Zero-point isotope shift between ⁶Li²⁰⁸Pb and ⁷Li²⁰⁸Pb

The ⁴Σ⁻ state of ⁶Li²⁰⁸Pb, not rotating and with electron spin ignored, is modelled in cm⁻¹ on the whole line by

H = −2.7694 d²/dx² + V, V = 12270y² − 200y³ + 1000y⁴ − 200y⁵, y = 1 − e⁻ˣ < 1.

Here x = 0.98(r − 2.642) for a bond length r in Å, and the reduced mass 5.846 u gives the kinetic coefficient K = 2.7694. V was fitted to CCSD(T)/def2-TZVPP energies from 2.23 to 3.41 Å (rms error 3 cm⁻¹ about its unrounded minimum) and made to keep a single well outside that range; the rounded numbers define H.

For ⁷Li²⁰⁸Pb (reduced mass 6.787 u) V is the same and K = 2.3855. With E(K) the lowest eigenvalue, bound Δ = E(2.7694) − E(2.3855), and the rms spread of r in ⁶Li²⁰⁸Pb. All claims are about this model, not about experiment.

Bounds, including derived ones and any figure marked "at least", are rounded outwards (lower ones down, upper ones up). Percentages of Δ come from the printed bounds, and ⟨V⟩ is the printed upper bound less the kinetic energy.

Sturm's theorem gives V ≥ 12272(y − 5×10⁻⁵)² − 0.05, a Morse curve, so at each K used below

E(K) ≥ 0.99995√(12272K) − K/4 − 0.05.

This is 183.601 for ⁶Li²⁰⁸Pb and 170.444 for ⁷Li²⁰⁸Pb. The state exp(−px − be⁻ˣ) has kinetic energy Kp/2. For ⁶Li²⁰⁸Pb, p = 66.19 and b = 66.7 give 91.653293 and ⟨V⟩ ≈ 92.149281, so E ≤ 183.802574, with energy variance 0.2866. For ⁷Li²⁰⁸Pb, p = 71.29 and b = 71.8 give 85.031148 and ⟨V⟩ ≈ 85.592651, so E ≤ 170.623799, with energy variance 0.2535. From V ≥ 12300y² − 2, the next levels are at least 545.4 and 506.5. Temple's inequality subtracts 0.2866/361.60 and 0.2535/335.88, leaving the lower bounds 183.801780 and 170.623044.

Subtracting gives 12.97 ≤ Δ ≤ 13.36 with the Morse bound. But H is linear in K, so E(K) is concave, and the slope Δ/0.3839 lies between those of chords reaching a distance h further out on either side, to fictitious masses. Errors in E are then multiplied by 0.3839/h, while curvature costs more as h grows. With h = 0.4, the Morse formula gives E(3.1694) ≥ 196.365 and E(1.9855) ≥ 155.542, so

(196.365 − 183.802574)/0.4 ≤ Δ/0.3839 ≤ (170.623799 − 155.542)/0.4, or 12.0 ≤ Δ ≤ 14.5.

The table repeats this with three grades of bound on E, each also calculated at the fictitious masses. The last multiplies the trial state by a sextic in y (5 ms per mass), which gives [183.8023321, 183.8023322] and [170.6235747, 170.6235748] for the two real ones.

Δ from | Morse | Temple | Temple, 7 functions
subtraction | [12.97, 13.36] | [13.1779, 13.1796] | [13.1787573, 13.1787575]
h = 1 | [11.6, 15.6] | [11.7, 15.6] | [11.7, 15.6]
h = 0.4 | [12.0, 14.5] | [12.2, 14.4] | [12.2, 14.4]
h = 0.1 | [11.7, 14.6] | [12.5, 13.9] | [12.5, 13.9]
h = 0.02 | [8.7, 17.2] | [12.6, 13.8] | [12.6, 13.8]
h = 0.005 | [−3, 28] | [12.6, 13.8] | [12.6, 13.7]

With the Morse bound, subtraction (3.0% of Δ) beats the best chords (19%, at h = 0.4). With Temple's, subtraction (0.013% of Δ) beats the best chords (9.1%, at h = 0.02). With 7 functions, subtraction (1.5×10⁻⁶% of Δ) beats the best chords (8.3%, at h = 0.005). The table's best ends give 13.1787573 ≤ Δ ≤ 13.1787575 cm⁻¹. The harmonic rule √12270·(√2.7694 − √2.3855) = 13.2531 is too high by at least 0.074; less the Morse term 0.3839/4 it is 13.1571, too low by at least 0.021.

The slope dE/dK is ⟨−d²/dx²⟩. Chords to K = 2.7694 ± 0.003, with 11 functions, put it between 33.0785 and 33.0967, so Heisenberg's inequality gives Var x ≥ 1/(4·33.0967). In the other direction, the sum rule Σₙ(Eₙ − E₀)|x₀ₙ|² = 2.7694 gives Var x ≤ 2.7694/(E₁ − E₀). From V ≥ 12300y² − 2, E₂ ≥ 903, and Lehmann's method with 10 functions proves E₁ − E₀ ≥ 363.664. Dividing by the scale 0.98 Å⁻¹, the rms spread of r in ⁶Li²⁰⁸Pb lies in [8.868, 8.905] pm. A grid solution has 8.887 pm, with 0.79% of the sum rule beyond n = 1 (both uncertified). The harmonic value 8.8439 pm is too low by at least 0.024 pm.

Gaps and ratios use the printed bounds unless stated. Intermediate decimals and uncertified values are each rounded from full precision.